Intermediate Hamiltonians for the Hellmann pseudopotential

In the continuum in three dimensions, H = −½∇² + V(r) in atomic units, with V(r) = −1/r + 0.5e^(−0.1r)/r. Bound the lowest level E with ℓ = 0 and with ℓ = 1, by splitting off a solvable Coulomb Hamiltonian H₀ and projecting the rest on N functions. Errors, in brackets, are relative to the binding energy.

Bounds are rounded outwards (lower ones down, upper ones up), and the Sturmians' κ and Z in the safe direction. Errors come from the printed numbers.

Write H = H₀ + W with W > 0. By Cauchy–Schwarz, W ≥ Σ|i⟩(B⁻¹)ᵢⱼ⟨j| for any N functions, where Bᵢⱼ = ⟨i|1/W|j⟩. Bazley takes H₀'s lowest eigenstates, so the levels are bounded below by those of an N×N matrix, but capped at the first level of H₀ that is left out. Ritz's upper bound uses ⟨i|W|j⟩ in place of B⁻¹. Integrals and eigenvalues are enclosed in interval arithmetic, and errors are measured from the middle of a validated node count's interval. The tables give that matrix's lowest eigenvalue, the cap, and the resulting bounds.

For ℓ = 0, −0.168469546 < E < −0.168469545, and the next level is between −0.06219 and −0.06218. The base potential −1.05/r leaves W = 0.05/r + 0.5e^(−0.1r)/r. H₀'s levels begin −0.55125, −441/3200 and −49/800, and its first two reduced radial functions are r e^(−21r/20) and (1 − 21r/40)r e^(−21r/40). In the first, ⟨1/W⟩ ≈ 3.093527, whose inverse 0.323256 replaces ⟨W⟩ = 51387/96800 ≈ 0.530857. For N = 2, with normalized functions, B ≈ [[3.09353, −1.51006], [−1.51006, 18.9174]] and B⁻¹ ≈ [[0.336362, 0.0268497], [0.0268497, 0.0550046]].
N | matrix's lowest | cap | lower | Ritz | lower, next level
1 | −0.2280 | −441/3200 | −0.228 (35%) | −0.020 (88%) | −0.1379 (122%)
2 | −0.2201 | −49/800 | −0.221 (31%) | −0.146 (13%) | −0.0776 (25%)
3 | −0.2185 | −441/12800 | −0.219 (30%) | −0.148 (12%) | −0.0744 (20%)
4 | −0.2178 | −0.02205 | −0.218 (29%) | −0.149 (12%) | −0.0737 (19%)
6 | −0.2173 | −9/800 | −0.218 (29%) | −0.149 (12%) | −0.0732 (18%)

The deeper base −4.1/r, tuned for N = 6, has the levels −8.405, −2.10125 and −1681/1800. In its lowest state, ⟨1/W⟩ ≈ 0.1022995, whose inverse 9.77522 replaces ⟨W⟩ = 10134339/688900 ≈ 14.7109. For N = 2, with normalized functions, B ≈ [[0.1022995, −0.03850670], [−0.03850670, 0.4154959]] and B⁻¹ ≈ [[10.1285, 0.938678], [0.938678, 2.49376]].
N | matrix's lowest | cap | lower | Ritz | lower, next level
1 | 1.370 | −2.10125 | −2.11 (1150%) | 6.31 (3850%) | −2.11 (3290%)
2 | −0.0926 | −1681/1800 | −0.934 (454%) | 0.021 (112%) | −0.934 (1400%)
3 | −0.17751 | −0.5253125 | −0.526 (212%) | −0.150 (11%) | −0.526 (746%)
4 | −0.1811 | −0.3362 | −0.337 (100%) | −0.1618 (4.0%) | −0.337 (442%)
6 | −0.1811 | −1681/9800 | −0.182 (8.0%) | −0.1619 (3.9%) | −0.172 (177%)
The cap sets the lower bound on E at N = 1, 2, 3 and 4.

Bound Coulomb states are not complete, but the Sturmians Sₙ, which are r e^(−κr) times Laguerre polynomials orthonormal in the weight 1/r, are. With a base −Z/r, they make H₀ + ½κ² diagonal, with entries κ(n + 1) − Z for n = 0, 1, …. Projecting W on Sₙ/r then proves E ≥ −½κ² if that diagonal plus B⁻¹ is positive, and no omitted entry is negative. Any Z ≥ 1 keeps W positive, and Z is taken about as large as the omitted entries allow. The Ritz column uses its own κ, at which −½κ² is its result. For N = 1, κ = 0.5804746 and Z = 1.16 give the entries −0.5795254 and 0.0009492, and B⁻¹ ≈ 0.579525477 lifts the first to 7.7×10⁻⁸. For N = 2, κ = 0.580464581 and Z = 1.74 give the entries −1.159535419, −0.579070838 and 0.001393743. Then B ≈ [[0.86074070753, −0.036959074657], [−0.036959074657, 0.91074262557]], and the sum [[0.00428260241, 0.0472291907], [0.0472291907, 0.520850829]] has determinant 5.6×10⁻¹⁰.
N | κ | Z | lower | Sturmian Ritz | time
1 | 0.5804746 | 1.16 | −0.1684754 (0.0035%) | −0.1662 (1.3%) | 40 ms
2 | 0.580464581 | 1.74 | −0.168469565 (0.000012%) | −0.1684680 (0.00092%) | 0.1 s
From below, one Sturmian beats the best result with six bound states.

For ℓ = 1, −0.064655194 < E < −0.064655193, and the next level is between −0.03622 and −0.03621. With the base −1.05/r, H₀'s levels begin −441/3200, −49/800 and −441/12800, and its first two reduced radial functions are r²e^(−21r/40) and (1 − 7r/40)r²e^(−7r/20). In the first, ⟨1/W⟩ ≈ 14.5612, whose inverse 0.0686757 replaces ⟨W⟩ = 46717671/447745600 ≈ 0.104340. For N = 2, with normalized functions, B ≈ [[14.5612, −9.15330], [−9.15330, 68.9713]] and B⁻¹ ≈ [[0.0749263, 0.00994360], [0.00994360, 0.0158184]].
N | matrix's lowest | cap | lower | Ritz | lower, next level
1 | −0.06914 | −49/800 | −0.0692 (7.0%) | −0.0334 (48%) | −0.0613 (69%)
2 | −0.06739 | −441/12800 | −0.0674 (4.2%) | −0.0631 (2.4%) | −0.0410 (13%)
3 | −0.06707 | −0.02205 | −0.0671 (3.8%) | −0.0634 (1.9%) | −0.0389 (7.4%)
4 | −0.06692 | −49/3200 | −0.0670 (3.6%) | −0.0636 (1.6%) | −0.0385 (6.3%)
6 | −0.06680 | −441/51200 | −0.0668 (3.3%) | −0.06371 (1.5%) | −0.0382 (5.5%)

The deeper base −2.8/r, tuned for N = 6, has the levels −0.98, −98/225 and −0.245. In its lowest state, ⟨1/W⟩ ≈ 0.810020, whose inverse 1.23454 replaces ⟨W⟩ = 55315183/35364050 ≈ 1.56416. For N = 2, with normalized functions, B ≈ [[0.810020, −0.301619], [−0.301619, 2.12424]] and B⁻¹ ≈ [[1.30345, 0.185076], [0.185076, 0.497035]].
N | matrix's lowest | cap | lower | Ritz | lower, next level
1 | 0.2545 | −98/225 | −0.436 (574%) | 0.585 (1000%) | −0.436 (1100%)
2 | −0.03427 | −0.245 | −0.245 (279%) | −0.0185 (71%) | −0.245 (577%)
3 | −0.06260 | −0.1568 | −0.1568 (143%) | −0.0610 (5.7%) | −0.157 (334%)
4 | −0.06466146 | −49/450 | −0.1089 (68%) | −0.064567 (0.14%) | −0.1089 (201%)
6 | −0.0646859 | −49/800 | −0.064686 (0.048%) | −0.064622 (0.051%) | −0.0613 (69%)
The cap sets the lower bound on E at N = 1, 2, 3 and 4.

With Sturmians, the entries are κ(n + 2) − Z. For N = 1, κ = 0.35984 and Z = 1.07 give the entries −0.35032 and 0.00952, and B⁻¹ ≈ 0.350344 lifts the first to 0.000024. For N = 2, κ = 0.3595987 and Z = 1.43 give the entries −0.7108026, −0.3512039 and 0.0083948. Then B ≈ [[1.390366556, −0.1477855097], [−0.1477855097, 1.523170544]], and the sum [[0.015926968, 0.070510883], [0.070510883, 0.31216271]] has determinant 2.1×10⁻⁸.
N | κ | Z | lower | Sturmian Ritz | time
1 | 0.35984 | 1.07 | −0.064743 (0.14%) | −0.0622 (3.8%) | 40 ms
2 | 0.3595987 | 1.43 | −0.06465562 (0.00066%) | −0.0646452 (0.015%) | 0.1 s
From below, two Sturmians beat the best result with six bound states.